Mean-field theory and entanglement in the XXZ model on a triangle

Each site has a spin ½ with Pauli matrices X, Y, Z, and a string is a product of these. Is the lowest energy of a product of single-site states also a lower bound on the lowest eigenvalue E₀?
  (a) H = −3X₁X₂ − 3Y₁Y₂ − 3X₁X₃ − 3Y₁Y₃ − 3X₂X₃ − 3Y₂Y₃ − Z₁Z₂ − Z₁Z₃ − Z₂Z₃
  (b) H = −4X₁X₂ − 4Y₁Y₂ − 3X₁X₃ − 3Y₁Y₃ − 4X₂X₃ − 4Y₂Y₃ − 2Z₁Z₂ + 2Z₁Z₃ + Z₂Z₃

Bounds are rounded outwards (lower ones down, upper ones up). Percentages come from the rounded numbers as printed.

(a) Such a product, with Bloch vectors (xᵢ, yᵢ, zᵢ), has the energy E = −3x₁x₂ − 3y₁y₂ − 3x₁x₃ − 3y₁y₃ − 3x₂x₃ − 3y₂y₃ − z₁z₂ − z₁z₃ − z₂z₃. Each vector has length at most 1, so with one Lagrange multiplier for each site,
  L = 6(x₁² + y₁² + z₁²) + 6(x₂² + y₂² + z₂²) + 6(x₃² + y₃² + z₃²) ≤ 18,
and completing the squares gives
  2E + L = (3/2)(2x₁ − x₂ − x₃)² + (9/2)(x₂ − x₃)² + (3/2)(2y₁ − y₂ − y₃)² + (9/2)(y₂ − y₃)² + (1/6)(6z₁ − z₂ − z₃)² + (7/30)(5z₂ − z₃)² + (28/5)z₃².
So every product of single-site states, and every mixture of them, has E ≥ −9.

Now allow entanglement, and take the state (unnormalized, with Z = 1 on ↑):
  |↑↓↓⟩ + |↓↑↓⟩ + |↓↓↑⟩ on sites 1, 2 and 3, with ⟨X₁X₂⟩ = ⟨X₁X₃⟩ = ⟨Y₁Y₂⟩ = ⟨Y₁Y₃⟩ = ⟨X₂X₃⟩ = ⟨Y₂Y₃⟩ = 2/3, ⟨Z₁Z₂⟩ = ⟨Z₁Z₃⟩ = ⟨Z₂Z₃⟩ = −1/3
This gives ⟨H⟩ = −3·(2/3) − 3·(2/3) − 3·(2/3) − 3·(2/3) − 3·(2/3) − 3·(2/3) + 1/3 + 1/3 + 1/3 = −11. That is 22% deeper than the bound on products. So mean-field theory gives no lower bound, and every ground state is entangled.

On any set of mutually anticommuting strings P, Σ⟨P⟩² ≤ 1, because the operator Σ⟨P⟩P has the mean Σ⟨P⟩² and squares to that same number. These inequalities can be added with weights. The weighted sets
  1 × {Y₁Y₂, X₂X₃, Z₁Z₃}
  1 × {X₁X₂, Y₁Y₃, Z₂Z₃}
  1 × {X₁X₃, Y₂Y₃, Z₁Z₂}
add up to ⟨X₁X₂⟩² + ⟨Y₁Y₂⟩² + ⟨X₁X₃⟩² + ⟨Y₁Y₃⟩² + ⟨X₂X₃⟩² + ⟨Y₂Y₃⟩² + ⟨Z₁Z₂⟩² + ⟨Z₁Z₃⟩² + ⟨Z₂Z₃⟩² ≤ 3. By Cauchy–Schwarz, with each squared coupling divided by its coefficient in that sum,
  ⟨H⟩² ≤ 3·(9 + 9 + 9 + 9 + 9 + 9 + 1 + 1 + 1) = 171,
so all states have ⟨H⟩ ≥ −3√19 ≥ −13.0767.

Hence −13.0767 ≤ E₀ ≤ −11, a gap of 19% of the trial energy's depth below the spectrum's mean (at 0). Numerically (uncertified) E₀ ≈ −11.0000, so the lower bound has all of the slack.

(b) Here E = −4x₁x₂ − 4y₁y₂ − 3x₁x₃ − 3y₁y₃ − 4x₂x₃ − 4y₂y₃ − 2z₁z₂ + 2z₁z₃ + z₂z₃. With
  L = 7(x₁² + y₁² + z₁²) + 8(x₂² + y₂² + z₂²) + 7(x₃² + y₃² + z₃²) ≤ 22,
we have
  2E + L = 2(−x₁ + 2x₂ − x₃)² + 5(x₁ − x₃)² + 2(−y₁ + 2y₂ − y₃)² + 5(y₁ − y₃)² + (1/7)(7z₁ − 2z₂ + 2z₃)² + (1/315)(11z₂ + 45z₃)² + (317/45)z₂².
So every product of single-site states has E ≥ −11.

Now allow entanglement, and take the state:
  7|↑↑↓⟩ + 5|↑↓↑⟩ − 3|↑↓↓⟩ + 5|↓↑↑⟩ − 3|↓↑↓⟩ − 4|↓↓↑⟩ on sites 1, 2 and 3, with ⟨X₁X₂⟩ = ⟨Y₁Y₂⟩ = 68/133, ⟨X₁X₃⟩ = ⟨Y₁Y₃⟩ = ⟨X₂X₃⟩ = ⟨Y₂Y₃⟩ = 94/133, ⟨Z₁Z₂⟩ = −3/133, ⟨Z₁Z₃⟩ = ⟨Z₂Z₃⟩ = −65/133
This gives ⟨H⟩ = −4·(68/133) − 4·(68/133) − 3·(94/133) − 3·(94/133) − 4·(94/133) − 4·(94/133) − 2·(−3/133) + 2·(−65/133) − 65/133 = −2049/133 ≤ −15.4060. That is 40% deeper than the bound on products, so the ground state is entangled.

The weighted sets
  6 × {Y₁Y₂, X₂X₃, Z₁Z₃}
  4 × {X₁X₂, Y₁Y₃, Z₂Z₃}
  1 × {Y₁Y₃, X₂X₃, Z₁Z₂}
  2 × {X₁X₂, Y₂Y₃, Z₁Z₃}
  5 × {X₁X₃, Y₂Y₃, Z₁Z₂}
add up to 6⟨X₁X₂⟩² + 6⟨Y₁Y₂⟩² + 5⟨X₁X₃⟩² + 5⟨Y₁Y₃⟩² + 7⟨X₂X₃⟩² + 7⟨Y₂Y₃⟩² + 6⟨Z₁Z₂⟩² + 8⟨Z₁Z₃⟩² + 4⟨Z₂Z₃⟩² ≤ 18. By Cauchy–Schwarz,
  ⟨H⟩² ≤ 18·(16/6 + 16/6 + 9/5 + 9/5 + 16/7 + 16/7 + 4/6 + 4/8 + 1/4) = 18801/70,
so all states have ⟨H⟩ ≥ −16.3886.

Hence −16.3886 ≤ E₀ ≤ −15.4060, a gap of 6.4% of the trial energy's depth below the spectrum's mean (at 0). Numerically E₀ ≈ −15.4146, so the lower bound has over 99% of the slack.